Is there a gap in a qubit chain with the moves 0001 ↔ 0100, 0111 ↔ 1110 and 1001 ↔ 1100?

Each site of an infinite chain has the states |0⟩, |1⟩, and H = Σhᵢ, where hᵢ acts on 4 consecutive sites as P₁ + 2P₂ + 3P₃ + P₄, with orthogonal projectors on
P₁: 2|0001⟩ − |0100⟩
P₂: 3|0111⟩ − |1110⟩
P₃: |1001⟩ + 2|1100⟩
P₄: |1011⟩
Bound Δ, the infimum of the positive spectrum over all finite defects and domain walls between zero-energy states.

All bounds are rounded outwards (lower ones down, upper ones up). The percentage width comes from the printed bounds, as does the percentage after “at least”, which is rounded down.

The moves conserve the count N(1). Up to period 3, the repeating patterns on which no term acts are 0, 1 and 01.

Upper bounds. H maps a finite defect in such patterns only to other shapes and positions of it, and any positive level among these is at least Δ (z is the Bloch phase per step, tried at ±1). A search of hundreds of defects for low levels gave these examples:
- …111 0 111… only hops, in steps of 3. On it 5H = 15 − 3z − 3z⁻¹. At z = 1 this is 9/5.
- …000 1 000… only hops, in steps of 2. On it 5H = 5 − 2z − 2z⁻¹. At z = 1 this is 1/5.
- …111 0101… reaches more than 1000 shapes. Keeping 3, 10, 40, 200, 1000 of them, always adding the narrowest neighbour (widths up to 6, 11, 16, 21, 27), and minimizing ⟨H²⟩/⟨H⟩, which ignores zero modes, gives Δ ≤ 0.256, 0.0765, 0.07478, 0.07478, 0.07478.

On 5 sites, h₁+h₂ splits the strings on which it acts into connected classes:
00001 00100 (and 2 more with this spectrum): [[4,−2], [−2,1]]/5, eigenvalues 0, 1
00011 01001 01100: [[4,−2,0], [−2,4,6], [0,6,12]]/5, characteristic polynomial x(25x² − 100x + 72), eigenvalues 0, (10 − 2√7)/5, (10 + 2√7)/5
00111 01110 10011 11001 11100: [[9,−3,0,0,0], [−3,10,0,0,−3], [0,0,3,6,0], [0,0,6,15,6], [0,−3,0,6,13]]/5, characteristic polynomial x(625x⁴ − 6250x³ + 21700x² − 31050x + 15399), eigenvalues 0, 1.14, 1.88, 2.66, 4.32
01011 (and 2 more with this spectrum): 1
01111 11101: [[9,−3], [−3,1]]/5, eigenvalues 0, 2
10010 11000: [[3,6], [6,12]]/5, eigenvalues 0, 3
10111 11110: [[14,−3], [−3,1]]/5, characteristic polynomial 5x² − 15x + 1, eigenvalues (15 − √205)/10, (15 + √205)/10

On 7 sites, h₁+h₂+h₃+h₄ has these lowest classes:
0000011 0001001 0001100 0100001 0100100 0110000: [[4,−2,0,0,0,0], [−2,8,6,−2,0,0], [0,6,16,0,−2,0], [0,−2,0,5,−2,0], [0,0,−2,−2,5,6], [0,0,0,0,6,12]]/5, eigenvalues 0.129, 0.415, 0.950, 1.50, …
the 14 strings connected to 0000111: eigenvalues 0.115, 0.130, 0.183, 0.927, …
the 11 strings connected to 0001111: eigenvalues 0.0170, 0.266, 1.12, 1.69, …
0101111 0111101 1110101: [[14,−3,0], [−3,10,−3], [0,−3,1]]/5, characteristic polynomial 25x³ − 125x² + 146x − 1, eigenvalues 0.00689, 1.84, 3.15
0111111 1110111 1111110: [[9,−3,0], [−3,15,−3], [0,−3,1]]/5, characteristic polynomial 25x³ − 125x² + 141x − 9, eigenvalues 0.0679, 1.59, 3.35
1000110 1010010 1011000: [[4,−2,0], [−2,4,6], [0,6,17]]/5, characteristic polynomial (x − 1)(25x² − 100x + 12), eigenvalues (10 − 2√22)/5, 1, (10 + 2√22)/5
1010111 1011110 1111010: [[14,−3,0], [−3,15,−3], [0,−3,1]]/5, characteristic polynomial 25x³ − 150x² + 221x − 15, eigenvalues 0.0713, 2.36, 3.57
1101111 1111101: [[14,−3], [−3,1]]/5, characteristic polynomial 5x² − 15x + 1, eigenvalues (15 − √205)/10, (15 + √205)/10

Lower bounds. Let εₘ be the least nonzero level of m consecutive terms with open ends. Terms more than 3 apart commute, so their products are ≥ 0, and ‖h‖ ≤ 3. Squaring the block and adding its translates, as Knabe did, then gives Δ ≥ (mεₘ − 3² × 3)/(m − 3), which no length below makes positive. More flexibly, a semidefinite program makes Σᵢⱼhᵢhⱼ/(m − |i − j|) − γΣhᵢ/m + Y⊗1 − 1⊗Y ≥ 0 on the block, where Y acts on the excited states of m − 1 terms, within each class of strings that they connect. Over all translates Y cancels and only distant products are missing, so H² ≥ γH and Δ ≥ γ.
m | largest matrix | εₘ ≥ | in the class of | unknowns in Y | γ | seconds
4 | 14 | 0.00688 | 0101111 | 111 | fails (≈ −1.3) | 0.1
5 | 25 | 0.00718 | 01010111 | 402 | fails (≈ −0.68) | 0.2
6 | 39 | 0.00718 | 010101111 | 1324 | fails (≈ −0.041) | 1
7 | 65 | 0.00720 | 0101010111 | 4504 | 0.07424 | 20
8 | 119 | 0.00196 | 00000110101 | – | not run | 0.2
9 | 238 | 0.00196 | 000000110101 | – | not run | 0.5

What mattered at m = 7. Each version of that inequality is limited by a worst block state (uncertified), whose products at distance 0, 1, … add up to about the best γ, in units of its energy. With Y = 0 it has 37, 1, 1, 53, <1, 8, ≈0% of its energy on successive terms, whereas Y forces equal shares.
version | % of its energy in the leading parts of h | products by distance | γ
Y = 0 | P₁: 41, P₃: 37, P₂: 22, the rest: <1 | 1.957, 0.121, −0.546, −2.667, 0.002, 0.014, ≈0 | none
no products beyond distance 3 | P₄: 40, P₁: 34, P₃: 26 | 1.520, −0.006, −1.533, −0.481 | none
full | P₄: 61, P₂: 39 | 1.3905, −1.3091, −0.0064, −0.0065, 0.0014, 0.0030, 0.0014 | 0.07424

So 0.07424 ≤ Δ ≤ 0.07478, a width of 0.72% of the upper bound. The level ε₉ ≤ 0.00197, with 17, 18, 1, 16, 16, 14, 14, 2, 2% of its energy on successive terms (averaged over its degenerate states), lies at least 97% below Δ: the ends put it inside the bulk gap.